Lower bounds from smaller clusters, for charges (−2, −1, −1, +5, −1) of masses (10, 5, 5, 1.5, 1) in a plane

Five point charges move in a continuous plane, with H = Σ pᵢ²/2mᵢ + Σᵢ<ⱼ qᵢqⱼ/rᵢⱼ and ħ = 1. Particles 1 to 5 have charges −2, −1, −1, +5, −1 and masses 10, 5, 5, 1.5, 1. E is the bottom of the spectrum, at zero total momentum, with identical particles symmetric in space. Labels such as 14 name groups of particles. Bound E by splitting H.

Bounds are rounded outwards (lower ones down, upper ones up). Gaps, and percentages of them, come from the printed numbers.

If H is split into pieces, E is at least the sum of their ground energies. An attraction −g/r with kinetic energy νk²/2, where the momentum k is conjugate to the separation, has the ground energy −2g²/ν. An isolated pair has ν = 1/mᵢ + 1/mⱼ:
attracting pairs | g | ν | energy alone
14 | 10 | 23/30 | −260.9
24, 34 | 5 | 13/15 | −57.69
45 | 5 | 5/3 | −30

Drop the repulsions (12, 13, 15, 23, 25, 35) and divide each particle's kinetic energy equally among its attractions. Rounded down, the pairs get ν₁₄ = 4/15; ν₂₄ = ν₃₄ = 11/30; ν₄₅ = 7/6, so E ≥ −2[100/(4/15) + 2 × 25/(11/30) + 25/(7/6)] ≥ −1065.6. Better, particle 4 gives 0.72 to 14, 0.14 to 24 and 0.14 to 34. Then ν₁₄ = 0.58; ν₂₄ = ν₃₄ = 0.2933; ν₄₅ = 1, and E ≥ −2[100/0.58 + 2 × 25/0.2933 + 25/1] ≥ −735.8.

At zero total momentum p₁ can be eliminated, and any combination Σcₙpₙ with cⱼ − cᵢ = 1 (and c₁ = 0) is conjugate to the separation of i and j. A semidefinite program picks
k₁₄ = 0.32p₂ + 0.32p₃ + p₄ + 0.282p₅, ν₁₄ = 0.665
k₂₄ = −0.686p₂ − 0.047p₃ + 0.314p₄ − 0.078p₅, ν₂₄ = 0.489
k₃₄ = −0.047p₂ − 0.686p₃ + 0.314p₄ − 0.078p₅, ν₃₄ = 0.489
k₄₅ = 0.011p₂ + 0.011p₃ − 0.058p₄ + 0.942p₅, ν₄₅ = 1.171
To three decimals, Σνk² is 0.299p₂² + 0.299p₃² + 0.765p₄² + 1.098p₅² + 0.2p₂·p₃ + 0.199p₂·p₄ + 0.2p₂·p₅ + 0.199p₃·p₄ + 0.2p₃·p₅ + 0.199p₄·p₅, and twice the kinetic energy is 0.3p₂² + 0.3p₃² + 0.767p₄² + 1.1p₅² + 0.2p₂·p₃ + 0.2p₂·p₄ + 0.2p₂·p₅ + 0.2p₃·p₄ + 0.2p₃·p₅ + 0.2p₄·p₅. Unrounded, the latter minus the former is positive semidefinite. So E ≥ −2[100/0.665 + 2 × 25/0.489 + 25/1.171] ≥ −548.0.

A triple can also keep part of a repulsion. Each takes a positive part of the kinetic form, which fixes its three ν (rounded here, with their shares of the isolated values; the rest of each is spent in triples that lack that pair). Its energy is at least inf (hφ)/φ for its Hamiltonian h and any φ > 0 (Barta). Here log φ is a polynomial of 255 terms in compactified distances, and Bernstein expansions verify the infimum. With optimized shares:
124 (and likewise 134): potential −4.6/r₁₄ − 3.35/r₂₄ + 2/r₁₂, with ν₁₄ = 0.3478 (45%), ν₂₄ = 0.4742 (55%), ν₁₂ = 0.1229 (41%). Its pair 14 alone would have −121.7, and the triple is above −144.23.
145: potential −0.8/r₁₄ − 2.45/r₄₅ + 2/r₁₅, with ν₁₄ = 0.05809 (7.6%), ν₄₅ = 0.50540 (30%), ν₁₅ = 0.35268 (32%). Its pair 45 alone would have −23.75, and the triple is above −24.04.
234: potential −1.15/r₂₄ − 1.15/r₃₄ + 1/r₂₃, with ν₂₄ = 0.1436 (17%), ν₃₄ = 0.1436 (17%), ν₂₃ = 0.0551 (14%). Its pair 24 alone would have −18.42, and the triple is above −23.38.
245 (and likewise 345): potential −0.5/r₂₄ − 1.275/r₄₅ + 1/r₂₅, with ν₂₄ = 0.06506 (7.5%), ν₄₅ = 0.37924 (23%), ν₂₅ = 0.28517 (24%). Its pair 45 alone would have −8.57, and the triple is above −8.68.
So E ≥ −2 × 144.23 − 24.04 − 23.38 − 2 × 8.68 ≥ −353.3.

From above, 300 correlated Gaussians give E ≤ −338.3, in ball arithmetic. Relative to that energy:
pieces | E ≥ | gap | seconds
pairs, equal shares | −1065.6 | 215% | –
pairs, tuned shares | −735.8 | 117% | –
pairs, mixed momenta | −548.0 | 62% | 0.04
triples | −353.3 | 4.4% | 220
Thus −353.3 ≤ E ≤ −338.3, from the row for triples. Triples close 93% of the gap that pairs leave.

The rest is uncertified. The triples' own trial energies add up to −350.5, so up to about 19% of their gap comes from bounding them, and the rest from the splitting. With the repulsions dropped, the best triples would give about −527. In the Gaussian state the repulsion is 86.8 (12, 13), 9.44 (15), 15.4 (23) and 8.74 (25, 35), or 57% of the pairs' gap of 209.7. Each triple's mean in that state exceeds its bound. The last column is the loss, relative to |E|, of the best splitting without that triple and its copies.
triple | mean | excess, over all copies | loss without it
124 (×2) | −140.30 | 7.86 | 36%
145 | −22.73 | 1.31 | 5.2%
234 | −19.78 | 3.60 | 4.2%
245 (×2) | −7.63 | 2.10 | 3.6%

The relaxations' optimal ⟨1/r⟩, beside the Gaussian state's:
pairs | coupling | pairs' optimum | triples' optimum | Gaussians
12, 13 | +2 | dropped | 21 | 21.7
14 | −10 | 60.2 | 53 | 53.2
15 | +2 | dropped | 5.7 | 4.72
23 | +1 | dropped | 12 | 15.4
24, 34 | −5 | 40.9 | 25 | 24.1
25, 35 | +1 | dropped | 4.2 | 4.37
45 | −5 | 17.1 | 6.8 | 4.86